Spin conditions in density-matrix bounds: NaO⁺, (4e, 7o)

The bond length is set to 2.52 Å. H is the Coulomb Hamiltonian of 4 electrons in the 7 natural orbitals of a CASSCF/def2-SVP solution, averaged equally over ³A₂ and ¹A₁, with 7 inner orbitals (5 a₁, 1 b₁, 1 b₂) kept full. This finite model is defined by its integrals in double precision, and its lower bounds say nothing about the continuum.

Orbitals (C2v labels; main atomic weights; outer means beyond the valence shells):
1 (a₁): σ on O; O 2p 75%, O 2s 23%
2 (b₁), 3 (b₂): O 2pπ
4 (a₁): outer O pσ
5 (b₁), 6 (b₂): outer O pπ
7 (a₁): outer O dσ

The determinant Φ with occupations |2110000⟩ and unpaired spins up lies at −236.3385 hartree. E is H's lowest triplet eigenvalue, in millihartree (mEh) from there, and −E will be called the correlation energy. How much does each way of imposing the spin tighten the lower bound, and can the bounds order the triplet and the singlet of this H?

Energy bounds are rounded outwards (lower ones down, upper ones up). The gaps and percentages that follow come from the printed numbers, and are rounded up where marked ≤.

⟨H⟩ is linear in the one- and two-electron density matrices (the moments), so its minimum under conditions that every state obeys is a lower bound, here certified in interval arithmetic. The minimizing moments are called the optimum. With annihilators a, occupations n = a†a and their total N, ⟨B†B⟩ ≥ 0 for any linear combination B of monomials aa (D), a†a† (Q) or a†a (G). For aaa (T1) or a†aa (T2), the three-electron terms cancel in ⟨B†B + BB†⟩ ≥ 0. T2′ is ⟨B†B + CC†⟩ ≥ 0, where C is of type a†aa and B adds single annihilators to it.

Full CI (56 ³A₂ functions) gives a state Ψ with the leading weights |2110000⟩ 0.986, |0112000⟩ 0.0041, |1011100⟩ 0.0028, |1101010⟩ 0.0028, |1111000⟩ 0.0015, |2000110⟩ 0.00099 and occupations 1.981, 0.996, 0.996, 0.015, 0.004, 0.004, 0.001. Ψ proves E ≤ −39.327 and is numerically exact, so a lower bound's gap to that is its own slack. The lowest singlet (¹A₁, led by |2200000⟩ 0.493, |2020000⟩ 0.493) is at most 43.115 and the lowest quintet (⁵A₂, led by |1111000⟩ 0.986, |1110001⟩ 0.0064) is at most 908.5.

With only ⟨X(N − 4)⟩ = 0, for X = 1 or a†a, every spin is admitted. ⟨X(S_z − 1)⟩ = 0 admits every S ≥ 1. ⟨S²⟩ = 2 on spin-averaged moments admits mixtures, such as 2/3 singlet and 1/3 quintet (2/3×0 + 1/3×6 = 2). Those trial states give 2/3×43.115 + 1/3×908.5 ≈ 331.6, which is above E, so this mixture does no harm. One can also fix ⟨S²⟩ together with any S_z of the triplet. In the top component, S_z = 1, which is Ψ's and has 3 ↑ and 1 ↓ electrons, ⟨S₋S₊⟩ = 2 − 1×2 = 0, so ⟨XS₊⟩ = 0 as well.

Lower bounds on E, with gaps over the correlation energy (– was not run):
imposed | moments | DQG | DQG+T1 | DQG+T1+T2′ | seconds | ⟨S²⟩ at DQG
no spin | 209 | −44.83 (14%) | −43.48 (11%) | −39.457 (0.33%) | 0.1/0.1/0.8 | 1.99
S², averaged | 209 | −44.77 (14%) | −42.82 (8.9%) | −39.433 (0.27%) | 0.06/0.2/0.7 | 2.00
S_z = 1 alone | 503 | −39.850 (1.3%) | −39.540 (0.54%) | – | 0.2/0.5 | 2.00
S², S_z = 0 | 503 | −42.93 (9.2%) | −41.77 (6.2%) | – | 0.2/0.4 | 2.00
S², S_z = 1, S₊ | 503 | −39.788 (1.2%) | −39.538 (0.54%) | −39.329 (≤ 0.0051%) | 0.2/0.4/2.9 | 2.00

The top component closes 92% of the averaged DQG gap.

Even in the top component, the DQG optimum violates T1, for example on orbitals 1 [σ on O], 2 [O 2pπ] and 5 [outer O pπ]. Take B₁ = a₂↑a₁↓a₁↑ and B₂ = a₅↑a₂↓a₂↑ (braces are anticommutators).
rounded mean of | Ψ | DQG
{B₁†, B₁} = n₁↑n₁↓n₂↑ + (1−n₁↑)(1−n₁↓)(1−n₂↑) = 1 − n₁↑ − n₁↓ − n₂↑ + n₁↑n₁↓ + n₁↑n₂↑ + n₁↓n₂↑ | 0.98581 | 0.98600
{B₂†, B₂} = n₂↑n₂↓n₅↑ + (1−n₂↑)(1−n₂↓)(1−n₅↑) | 0.00049 | 0.00029
{B₁†, B₂} = [n₂↑ + (1−n₂↑)]a†₁↑a†₁↓a₅↑a₂↓ = a†₁↑a†₁↓a₅↑a₂↓ | −0.01821 | −0.01889
In the last column the cross term's size exceeds the Cauchy–Schwarz limit √(0.98600×0.00029) = 0.01691. For B = B₁ + 41B₂, ⟨B†B + BB†⟩ = 0.98600 + 1681×0.00029 − 82×0.01889 = −0.07549, against 0.31628 in Ψ. Alone, this 2×2 block gains next to nothing.

There too, the DQG optimum violates T2, for example on orbitals 1 [σ on O], 2 [O 2pπ] and 5 [outer O pπ]. Take B₁ = a†₂↓a₂↑a₁↑ and B₂ = a†₁↓a₅↑a₂↑.
rounded mean of | Ψ | DQG
{B₁†, B₁} = n₁↑n₂↑(1−n₂↓) + (1−n₁↑)(1−n₂↑)n₂↓ = n₂↓ + n₁↑n₂↑ − n₁↑n₂↓ − n₂↑n₂↓ | 0.98881 | 0.98909
{B₂†, B₂} = (1−n₁↓)n₂↑n₅↑ + n₁↓(1−n₂↑)(1−n₅↑) | 0.00045 | 0.00022
{B₁†, B₂} = −[n₂↑ + (1−n₂↑)]a†₁↑a†₁↓a₅↑a₂↓ = −a†₁↑a†₁↓a₅↑a₂↓ | 0.01821 | 0.01889
In the last column the cross term's size exceeds the Cauchy–Schwarz limit √(0.98909×0.00022) = 0.01475. For B = B₁ − 38B₂, ⟨B†B + BB†⟩ = 0.98909 + 1444×0.00022 − 76×0.01889 = −0.12887, against 0.25465 in Ψ. Alone, this 2×2 block gives E ≥ −39.785, closing 0.7% of the gap.

With averaged moments, the DQG optimum violates T1, for example on orbitals 1 [σ on O], 2 [O 2pπ] and 4 [outer O pσ]. Take B₁ = a₄↓a₄↑a₂↑, B₂ = a₂↑a₁↓a₁↑, B₃ = a₄↑a₂↑a₁↓ and B₄ = a₄↑a₂↓a₁↑.
rounded mean of | averaged Ψ | DQG
{B₁†, B₁} = n₂↑n₄↑n₄↓ + (1−n₂↑)(1−n₄↑)(1−n₄↓) = 1 − n₂↑ − n₄↑ − n₄↓ + n₂↑n₄↑ + n₂↑n₄↓ + n₄↑n₄↓ | 0.49685 | 0.49747
{B₂†, B₂} = n₁↑n₁↓n₂↑ + (1−n₁↑)(1−n₁↓)(1−n₂↑) | 0.49548 | 0.49669
{B₃†, B₃} = n₁↓n₂↑n₄↑ + (1−n₁↓)(1−n₂↑)(1−n₄↑) | 0.00336 | 0.00320
{B₄†, B₄} = n₁↑n₂↓n₄↑ + (1−n₁↑)(1−n₂↓)(1−n₄↑) | 0.00153 | 0.00173
{B₁†, B₂} = [n₂↑ + (1−n₂↑)]a†₄↑a†₄↓a₁↓a₁↑ = a†₄↑a†₄↓a₁↓a₁↑ | −0.06402 | −0.07325
{B₁†, B₃} = [n₂↑n₄↑ − (1−n₂↑)(1−n₄↑)]a†₄↓a₁↓ = −(1 − n₂↑ − n₄↑)a†₄↓a₁↓ | 0.00460 | 0.00804
{B₁†, B₄} = −[n₄↑ + (1−n₄↑)]a†₂↑a†₄↓a₂↓a₁↑ = −a†₂↑a†₄↓a₂↓a₁↑ | −0.01333 | −0.02022
{B₂†, B₃} = [n₁↓n₂↑ − (1−n₁↓)(1−n₂↑)]a†₁↑a₄↑ = −(1 − n₁↓ − n₂↑)a†₁↑a₄↑ | −0.00468 | −0.00811
{B₂†, B₄} = [n₁↑ + (1−n₁↑)]a†₁↓a†₂↑a₄↑a₂↓ = a†₁↓a†₂↑a₄↑a₂↓ | 0.01333 | 0.02022
{B₃†, B₄} = [n₄↑ + (1−n₄↑)]a†₁↓a†₂↑a₂↓a₁↑ = a†₁↓a†₂↑a₂↓a₁↑ | −0.00010 | 0.00059
For B = B₁ − B₂ − 8B₃ + 21B₄, the last column gives ⟨B†B + BB†⟩ = 0.49747 + 0.49669 + 64×0.00320 + 441×0.00173 + 2×0.07325 − 16×0.00804 − 42×0.02022 − 16×0.00811 − 42×0.02022 − 336×0.00059 = −0.04673, against 0.77554 in the averaged Ψ.

The singlet is bounded with averaged moments and ⟨S²⟩ = 0. With the top component's bounds and the two trial energies, that encloses its height above the triplet.
conditions | singlet ≥ | at least | at most
DQG | 38.33 | 38.33 − (−39.327) = 77.657 | 43.115 − (−39.788) = 82.903
DQG+T1 | 39.13 | 39.13 − (−39.327) = 78.457 | 43.115 − (−39.538) = 82.653
DQG+T1+T2′ | 42.992 | 42.992 − (−39.327) = 82.319 | 43.115 − (−39.329) = 82.444
DQG proves that the triplet is the lower of the two in these orbitals, and the last rung pins the splitting to a width of 0.125, or 0.15% of the trial energies' difference.